Temple and Schur bounds for Fe₅ as a sulfide-bridged cubane with a dangling site

Sites 1, 2, 3, 5 are Fe²⁺ (s = 2); site 4 is Fe³⁺ (s = 5/2). H = Σ J Sᵢ·Sⱼ over 7 bonds (model values, cm⁻¹):
J = 150 on 2–4, 3–4, 4–5
J = 120 on 1–4
J = 50 on 1–3
J = 45 on 1–2, 2–3
Bound E(S), the lowest energy of total spin S, and find the ground state's spin.

Bounds are rounded outwards (lower ones down, upper ones up), and the squared elements w and the terms of Schur's sum are rounded up. Errors and differences come from the printed numbers.

With S(…) summing spins, H is H₀ = 50 S₁·S₃ + 45 S(1,3)·S₂ + 150 S(1,2,3,5)·S₄ plus V = −30 S₁·S₄. If S(1,3), S(1,2,3) and S(1,2,3,5) have spins a, b and c, H₀ has Kambe's levels ε = 2.5 a(a+1) + 22.5 b(b+1) − 75 c(c+1) + 75 S(S+1) − 1091.25. Also −30 S₁·S₄ ≥ −30×2×(5/2) = −150.

By Weyl, a sector's nth level is at least its nth ε − 150; ρ is this bound for n = 2. Its first Kambe state has ⟨H⟩ = η ≥ E, where each bond of V adds J × projection factors × the dot product of the groups it joins. V's squared elements w to other states follow from 6j symbols, and only nonzero ones are listed. Temple gives E ≥ η − Σw/(ρ − η) if η < ρ. The Schur complement gives E ≥ L if L < ρ and Σ w/(ε − 150 − L) ≤ η − L.

S = 11/2, 52 multiplets: (a, b, c) = (4, 6, 8) at ε = −2815, (3, 5, 7) at −1905, (4, 5, 7) at −1885, (4, 6, 7) at −1615, …
  η = −2815 − 30×(1/4)×(−45/2) = −2646.25, and ρ = −2055.
  To (3, 5, 7) at −1905: w = 30²×187/96 < 1754
  To (4, 5, 7) at −1885: w = 30²×187/288 < 584.4
  To (4, 6, 7) at −1615: w = 30²×187/576 < 292.2
  Temple: E ≥ −2646.25 − 2630.6/591.25 ≥ −2650.70.
  Schur: L = −2650.48 works, as 1754/595.48 + 584.4/615.48 + 292.2/885.48 ≤ 2.946 + 0.95 + 0.33 = 4.226 ≤ 4.23.

S = 9/2, 67 multiplets: (a, b, c) = (3, 5, 7) at ε = −2730, (4, 5, 7) at −2710, (4, 6, 7) at −2440, (2, 4, 6) at −1920, …
  η = −2730 − 30×(3/14)×(−20) = −18210/7, between −2601.429 and −2601.428, and ρ = −2860.
  To (4, 5, 7) at −2710: w = 30²×100/147 < 612.3
  To (4, 6, 7) at −2440: w = 30²×50/147 < 306.2
  To (2, 4, 6) at −1920: w = 30²×2025/637 < 2862
  To (3, 4, 6) at −1905: w = 30²×405/728 < 500.7
  To (4, 4, 6) at −1885: w = 30²×405/56056 < 6.503
  To (3, 5, 6) at −1680: w = 30²×1215/5096 < 214.6
  To (4, 5, 6) at −1660: w = 30²×45/5096 < 7.948
  To (4, 6, 6) at −1390: w = 30²×45/28028 < 1.445
  Temple fails, as η ≥ ρ.
  Schur: L = −2862.4 works, as 612.3/2.4 + 306.2/272.4 + 2862/792.4 + 500.7/807.4 + 6.503/827.4 + 214.6/1032.4 + 7.948/1052.4 + 1.445/1322.4 ≤ 255.125 + 1.125 + 3.612 + 0.621 + 0.008 + 0.208 + 0.008 + 0.002 = 260.709 ≤ 260.971.

S = 7/2, 76 multiplets: (a, b, c) = (2, 4, 6) at ε = −2595, (3, 4, 6) at −2580, (4, 4, 6) at −2560, (3, 5, 6) at −2355, …
  η = −2595 − 30×(1/6)×(−35/2) = −2507.5, and ρ = −2730.
  To (3, 4, 6) at −2580: w = 30²×35/18 = 1750
  To (3, 5, 6) at −2355: w = 30²×5/6 = 750
  To (1, 3, 5) at −1885: w = 30²×637/176 < 3258
  To (2, 3, 5) at −1875: w = 30²×455/1056 < 387.8
  To (3, 3, 5) at −1860: w = 30²×13/396 < 29.55
  To (2, 4, 5) at −1695: w = 30²×455/3168 < 129.3
  To (3, 4, 5) at −1680: w = 30²×13/396 < 29.55
  To (3, 5, 5) at −1455: w = 30²×1/198 < 4.546
  Temple fails, as η ≥ ρ.
  Schur: L = −2737.9 works, as 1750/7.9 + 750/232.9 + 3258/702.9 + 387.8/712.9 + 29.55/727.9 + 129.3/892.9 + 29.55/907.9 + 4.546/1132.9 ≤ 221.519 + 3.221 + 4.636 + 0.544 + 0.041 + 0.145 + 0.033 + 0.005 = 230.144 ≤ 230.4.

Diagonalization certifies −2649.3565 ≤ E(11/2) ≤ −2649.3564. Errors from that upper end, relative to η − E ≈ −2646.25 + 2649.3564 = 3.1064, with Schur and Ritz keeping the lowest Kambe states exactly:
  Weyl: ≥ −2965 (10161%)
  Temple: ≥ −2650.70 (43%)
  1 state: ≥ −2650.48 (36%), ≤ −2646.25 (100%)
  2 states: ≥ −2649.74 (12%), ≤ −2648.34 (33%)
  3 states: ≥ −2649.442 (2.8%), ≤ −2649.06 (9.5%)
  5 states: ≥ −2649.3576 (0.039%), ≤ −2649.3471 (0.30%)
  9 states: ≥ −2649.3565 (<0.01%), ≤ −2649.3563 (<0.01%)

For other spins Weyl gives E(5/2) ≥ −2560 from (1, 3, 5), E(3/2) ≥ −2325 from (0, 2, 4), E(1/2) ≥ −2035 from (1, 1, 3), and no less for the rest. That leaves S = 7/2, 9/2 and 11/2 open. With every sector diagonalized, E(11/2) ≤ −2649.3564 and any other spin has E ≥ −2618.445, so 11/2 is lowest, by at least 30.9114 cm⁻¹.